The second light-hole miniband of a GaAs/AlGaAs superlattice with eight layers in 42.2 nm

At zero in-plane momentum, a light hole's envelope u(z) has H = −(d/dz) p (d/dz) + V, with p = (38.1/m) meV nm² for a relative mass m. These model layers repeat without end:

layer | material | d (nm) | V (meV) | m
1 | Al0.2Ga0.8As | 3.5 | 100 | 0.11
2 | GaAs | 8 | 0 | 0.09
3 | Al0.2Ga0.8As | 1.5 | 100 | 0.11
4 | GaAs | 10 | 0 | 0.09
5 | Al0.2Ga0.8As | 3 | 100 | 0.11
6 | GaAs | 5 | 0 | 0.09
7 | Al0.3Ga0.7As | 1.2 | 150 | 0.12
8 | GaAs | 10 | 0 | 0.09

Enclose miniband 2 for all Bloch vectors, in meV.

All bounds are rounded outwards (lower ones down, upper ones up). Widths, gaps and percentages come from the printed bounds.

A free (Neumann) cut lets u jump, so it can only lower the levels. A hard (Dirichlet) one forces u = 0, and can only raise them. Neither leaves any dependence on the Bloch vector. Cutting all eight interfaces leaves boxes with levels V + p(jπ/d)², from j = 0 if free and j = 1 if hard. Here p ≈ 346.4, 423.3, 346.4, 423.3, 346.4, 423.3, 317.5, 423.3 and pπ²/d² ≈ 279, 65.3, 1519, 41.8, 380, 167, 2176, 41.8. Rounded outwards, the free levels start 0, 0, 0 and the hard ones 42, 42, 66.

Cutting through the middles of layers 1, 3, 5 and 7 leaves four wells.

between layers | lowest free levels ≥ | lowest hard levels ≤
1 and 3 | 16.4 | 37.7
3 and 5 | 12.3, 57.7 | 27.3, 109.5
5 and 7 | 27.9 | 79.5
7 and 1 | 13.7, 61.4 | 27.1, 108.7

Sorted, these put miniband 2 in [13.7, 27.3] and miniband 3 above 16.4, which doesn't separate them.

Each level is certified by a count. A layer's solution with end values u and w gives ⟨H − E⟩ = a(u² + w²) − 2buw, where q = √(|E − V|/p), a = pq cot qd and b = pq/sin qd (hyperbolic if E < V). Adding these forms gives an exact Schur complement, a cyclic matrix in which neighbouring interfaces couple by −b (the last by +b if u is antiperiodic). So the levels below E number Σ ⌊qd/π⌋, over layers with E > V, plus that matrix's negative pivots (Wittrick–Williams).

By Floquet theory the bottom of miniband 2 is the second antiperiodic level. At E = 17.7, with p and q unrounded in the later columns:

layer | E − V | q | qd | a | b
1 | −82.3 | 0.4875 | 1.706 | 180.35 | 63.40
2 | 17.7 | 0.2045 | 1.636 | −5.64 | 86.75
3 | −82.3 | 0.4875 | 0.731 | 270.66 | 211.55
4 | 17.7 | 0.2045 | 2.045 | −44.40 | 97.29
5 | −82.3 | 0.4875 | 1.462 | 187.99 | 82.67
6 | 17.7 | 0.2045 | 1.022 | 52.88 | 101.44
7 | −132.3 | 0.6455 | 0.775 | 315.50 | 239.87
8 | 17.7 | 0.2045 | 2.045 | −44.40 | 97.29

From the interface before layer 1, the diagonal is 135.95, 174.71, 265.02, 226.26, 143.59, 240.87, 368.38, 271.10 and the corner entry 97.29. These rounded entries have pivots 136, 145, 213, 16.3, −436, 257, 328, 1.6, of the same signs as the exact ones, so the count is 0 + 1 = 1 and the bottom is above 17.7.

The top of miniband 2 is the second periodic level. At E = 18.9:

layer | E − V | q | qd | a | b
1 | −81.1 | 0.4839 | 1.694 | 179.33 | 63.78
2 | 18.9 | 0.2113 | 1.690 | −10.75 | 90.09
3 | −81.1 | 0.4839 | 0.726 | 270.10 | 211.81
4 | 18.9 | 0.2113 | 2.113 | −53.88 | 104.42
5 | −81.1 | 0.4839 | 1.452 | 187.05 | 83.05
6 | 18.9 | 0.2113 | 1.056 | 50.54 | 102.74
7 | −131.1 | 0.6426 | 0.771 | 315.06 | 240.07
8 | 18.9 | 0.2113 | 2.113 | −53.88 | 104.42

From the interface before layer 1, the diagonal is 125.45, 168.58, 259.35, 216.22, 133.17, 237.59, 365.60, 261.18 and the corner entry −104.42. These rounded entries have pivots 125, 136, 200, −8.4, 1433, 233, 320, −3.0, of the same signs as the exact ones, so the count is 0 + 2 = 2 and the top is below 18.9.

Bisecting on the same count gives the levels for each choice of cut:

cut at | bottom ≥ | top ≤ | excess over the last row's width | time
every interface | 0 | 42 | 3825% | –
every barrier | 13.7 | 27.3 | 1171% | 0.5 s
middle of layer 1 only | 16.76 | 19.98 | 201% | 0.1 s on average
middle of layer 2 only | 17.37 | 19.09 | 61% | –
middle of layer 3 only | 16.63 | 23.36 | 529% | –
middle of layer 4 only | 17.18 | 24.28 | 564% | –
middle of layer 5 only | 17.67 | 18.84 | 9.3% | –
middle of layer 6 only | 16.86 | 19.89 | 183% | –
middle of layer 7 only | 15.89 | 23.33 | 595% | –
middle of layer 8 only | 17.4 | 28.0 | 891% | –
no cut | 17.75 | 18.82 | – | 0.1 s

The free cut in layer 7 loses about 1.9 at the bottom. Adding γu² just after it and subtracting γu² just before it changes nothing in the uncut crystal, but makes the bound 16.95 at γ = 36, 17.75 at γ = 73 and 15.45 at γ = 150 meV nm. These γ are chosen from the uncut crystal's edge state, as about half, once and twice its p(du/dz)/u ≈ 72.8 there.

With no cut, the bottom is also at most 17.76 and the top at least 18.81, so the width lies in [1.05, 1.07]. Miniband 1 ends in [15.30, 15.31], so the gap below lies in [2.44, 2.46]. Miniband 3 starts in [28.03, 28.04], so the gap above lies in [9.21, 9.23].